Quantum bond vibrations in a C₅H₅ skeleton with one four-membered ring

In a Su–Schrieffer–Heeger model without Coulomb terms, 5 π electrons in all, each of spin ½, move on 5 carbon atoms, bonded along 1–2–3–4–5–2. The one-electron matrix h has −t on each of the 5 bonds, and each t is the coordinate of its own untruncated oscillator, with the potential (t − 1)²/κ and the quantum ω. In units of an unstrained bond's hopping, κ = 0.4 and ω = 0.2. Enclose the ground energy E, counted from the free oscillators' zero-point energy.

Bounds are rounded outwards (lower ones down, upper ones up), and both terms of a bond's energy are rounded so as to lower it. The tables' gaps come from the printed numbers.

At t = 1, det(x + h) = x(x⁴ − 5x² + 2). The occupied Hückel levels are −2.136, −0.662, 0, the last singly, which give −5.596. A Lewis structure that doubles 2–5, 3–4, at t = 1.4, gives E ≤ −2·2.4 = −4.8.

At any geometry the electrons' energy is at least −tr|X|, with X = h − μ, and tr|X| ≤ tr(A + XA⁻¹X)/2 for every matrix A > 0. That is quadratic in the t's, so H lies above a set of softened harmonic oscillators. For μ = 0 and a diagonal A, each atom adds −A/2. A bond gains −ct², with c the mean of 1/A on its two atoms, and its ground energy is −c/(1 − κc) + (ω/2)(√(1 − κc) − 1).
A = 1.8, as in McClelland's bound, gives E ≥ −5·0.9 − 5(0.7143 + 0.0119) = −8.131. Better, take A = 1.3 on the one atom with one bond, 1.8 on the three atoms with two bonds and 2.2 on the one atom with three bonds:
one bond of type 1–3: c = 175/286, 1 − κc = 108/143, energy −0.8102 − 0.0131
two bonds of type 2–2: c = 5/9, 1 − κc = 7/9, energy −0.7143 − 0.0119
two bonds of type 2–3: c = 50/99, 1 − κc = 79/99, energy −0.633 − 0.0107
So E ≥ −(1·1.3 + 3·1.8 + 1·2.2)/2 − 1·0.8233 − 2·0.7262 − 2·0.6437 = −8.0131.

From above, relaxing the bonds to t = 1 + κp, with p the bond order, moves the levels to −2.58, −0.93, 0, at an elastic cost of 0.717. From the unrounded levels, that determinant gives E ≤ −6.303, and mixing in states with one phonon and one electron–hole pair gives E ≤ −6.334 (20 ms). The tables give upper minus lower bound relative to the upper bound's gain over Hückel, here 0.738. The choice A = |X|, with μ at the Fermi level, makes the inequality exact at one geometry, but here μ lies on the half-filled level, so |X| is singular. The first two rows are worked above, and the last bound is a separate certificate with a full matrix A.
A | E ≥ | gap
a number | −8.131 | 243%
by number of bonds | −8.0131 | 228%
optimized (5 ms) | −6.613 | 38%

The optimized A leaves frequencies of 0.37, 0.52, 0.81, 0.85, 0.91 times ω. Against the determinant it loses 0.310, 50% of that in the potential's minimum and 50% in zero-point energy, while the phonon admixture gains 0.031. Uncertified:
bonds | relaxed t | mean t in the lower bound
1–2 | 1.36 | 1.35
2–3, 2–5 | 1.13 | 1.13
3–4, 4–5 | 1.25 | 1.25

one change | range of relaxed t | E ≥, optimized A | E ≤ | gap
ω = 0.03 | as above | −6.462 | −6.309 | 21%
ω = 0.3 | as above | −6.686 | −6.347 | 45%
ω = 0.5 | as above | −6.815 | −6.367 | 58%
ω = 1 | as above | −7.088 | −6.406 | 84%
κ = 0.1 | 1.03 to 1.09 | −5.898 | −5.780 | 64%
κ = 0.2 | 1.07 to 1.18 | −6.142 | −5.964 | 48%
κ = 0.3 | 1.10 to 1.27 | −6.379 | −6.149 | 42%
κ = 1.2 | 1.32 to 2.11 | −8.488 | −7.830 | 29%
κ = 1.5 | 1.37 to 2.41 | −9.204 | −8.398 | 29%